Ten quantum particles joined as a tree with six leaves: bounds from springs

Ten distinguishable particles of mass 1 move in the three-dimensional continuum at zero total momentum. They are bonded along 1–2, 1–3, 2–6, 2–9, 2–10, 3–4, 3–5, 6–7, 6–8, and H = Σpᵢ²/2mᵢ + Σ_bonds v(r), with ħ = 1. Bound the ground-state energy E for v = −1/r and v = r.

Bounds are rounded outwards (lower ones down, upper ones up), and the constants in their formulas in the safe direction. Percentages come from the printed numbers.

If the kinetic energy is at least Σap², with each p conjugate to its bond, then E is at least the sum of the lowest levels e(a) of ap² + v. The naive split divides each particle's 1/2m equally among its bonds. Any springs kr²/2 on the bonds give a split that wastes nothing: if their ground state has ⟨r²⟩ = (3/2)D on a bond, then a = kD²/2 and p = Σₗ⟨rₗ·r⟩pₗ/⟨r²⟩ (optimized Hall–Post). In the tables D, a and e are rounded down in turn, and sums count each bond of a row. For k = 1 the normal modes' z = ω² solve (z − 1)³(z⁶ − 15z⁵ + 83z⁴ − 207z³ + 226z² − 90z + 10) = 0, and are 0.180, 0.479, 1, 1, 1, 1.61, 3.32, 4.07, 5.35, so Σω = ΣD ≈ 11.5.
bonds | naive a | D | a
1–2 | 1/4 + 1/8 = 3/8 | 1.20674 | 0.72811
1–3 | 1/4 + 1/6 = 5/12 | 1.24071 | 0.76968
2–6 | 1/8 + 1/6 = 7/24 | 1.17803 | 0.69387
2–9, 2–10 | 1/8 + 1/2 = 5/8 | 1.30200 | 0.84760
3–4, 3–5 | 1/6 + 1/2 = 2/3 | 1.32763 | 0.88130
6–7, 6–8 | 1/6 + 1/2 = 2/3 | 1.32512 | 0.87797

For v = −1/r, scaling gives e(a) = −0.25/a. The best springs obey k ∝ 1/D^(3/2), solved by iteration (0.09 s) and rounded.
bond | naive e | e at k = 1 | tuned k | D | a | e
1–2 | −0.6667 | −0.34336 | 0.95 | 1.2555 | 0.7487 | −0.33392
1–3 | −0.6000 | −0.32482 | 0.84 | 1.3630 | 0.7802 | −0.32044
2–6 | −0.8572 | −0.36030 | 1 | 1.2141 | 0.7370 | −0.33922
2–9 (×2) | −0.4000 | −0.29496 | 0.69 | 1.5526 | 0.8316 | −0.30063
3–4 (×2) | −0.3750 | −0.28368 | 0.61 | 1.6885 | 0.8695 | −0.28753
6–7 (×2) | −0.3750 | −0.28475 | 0.63 | 1.6530 | 0.8607 | −0.29047
Summing over bonds gives E ≥ −4.4239 (naive), −2.75526 (k = 1) and −2.75084 (tuned k). Parabolas α + 0.0274 kr²/2 that touch v lie above it, so envelope theory gives Σα + (3/2)Σω ≤ −3.6649 + 14.7564 × √0.0274, and E ≤ −1.2222. A Gaussian with variances sD has ⟨H⟩ ≤ 3.6891/s − 5.8694/√s, so E ≤ −2.3345 at s = 1.58. Write it as exp(−ρ²/4s). Any function of this hyperradius ρ sees at most −0.54654∇² − 29.641/ρ in 27 dimensions, the operator that reproduces those terms, so E ≤ −2.3780. On a tree, a product of two-body ground states has no cross terms, so E ≤ 9 e(1) ≤ −2.2500.
Thus −2.75084 ≤ E ≤ −2.3780. Relative to the best upper bound, the three splits fall short by 86%, 16% and 16%, and the envelope misses by 49%. Tuning the springs closes 1% of the gap left at k = 1.

For v = r, scaling gives e(a) ≥ 2.3381 a^(1/3). The best springs obey k ∝ 1/√D, solved by iteration (0.1 s) and rounded.
bond | naive e | e at k = 1 | tuned k | D | a | e
1–2 | 1.686 | 2.10343 | 0.99 | 1.21560 | 0.73145 | 2.10664
1–3 | 1.746 | 2.14272 | 0.97 | 1.26071 | 0.77085 | 2.14381
2–6 | 1.550 | 2.06993 | 1 | 1.18405 | 0.70098 | 2.07697
2–9 (×2) | 1.999 | 2.21272 | 0.94 | 1.34089 | 0.84505 | 2.21050
3–4 (×2) | 2.042 | 2.24166 | 0.93 | 1.37556 | 0.87985 | 2.24043
6–7 (×2) | 2.042 | 2.23883 | 0.93 | 1.37213 | 0.87547 | 2.23671
Summing over bonds gives E ≥ 17.148 (naive), 19.70250 (k = 1) and 19.70270 (tuned k). Parabolas α + 0.681 kr²/2 that touch v lie above it, so envelope theory gives Σα + (3/2)Σω ≤ 6.953 + 16.863 × √0.681, and E ≤ 20.869. A Gaussian with variances sD has ⟨H⟩ ≤ 4.2158/s + 16.465 √s, so E ≤ 19.760 at s = 0.64. Functions of its hyperradius see at most −0.62457∇² + 3.1982 ρ in 27 dimensions, so E ≤ 19.752. On a tree, a product of two-body ground states has no cross terms, so E ≤ 9 e(1) ≤ 21.043, as e(1) ≤ 2.33811.
Thus 19.70270 ≤ E ≤ 19.752. Relative to the best upper bound, the three splits fall short by 13%, 0.25% and 0.25%, and the envelope misses by 5.7%. Tuning the springs closes under 1% of the gap left at k = 1.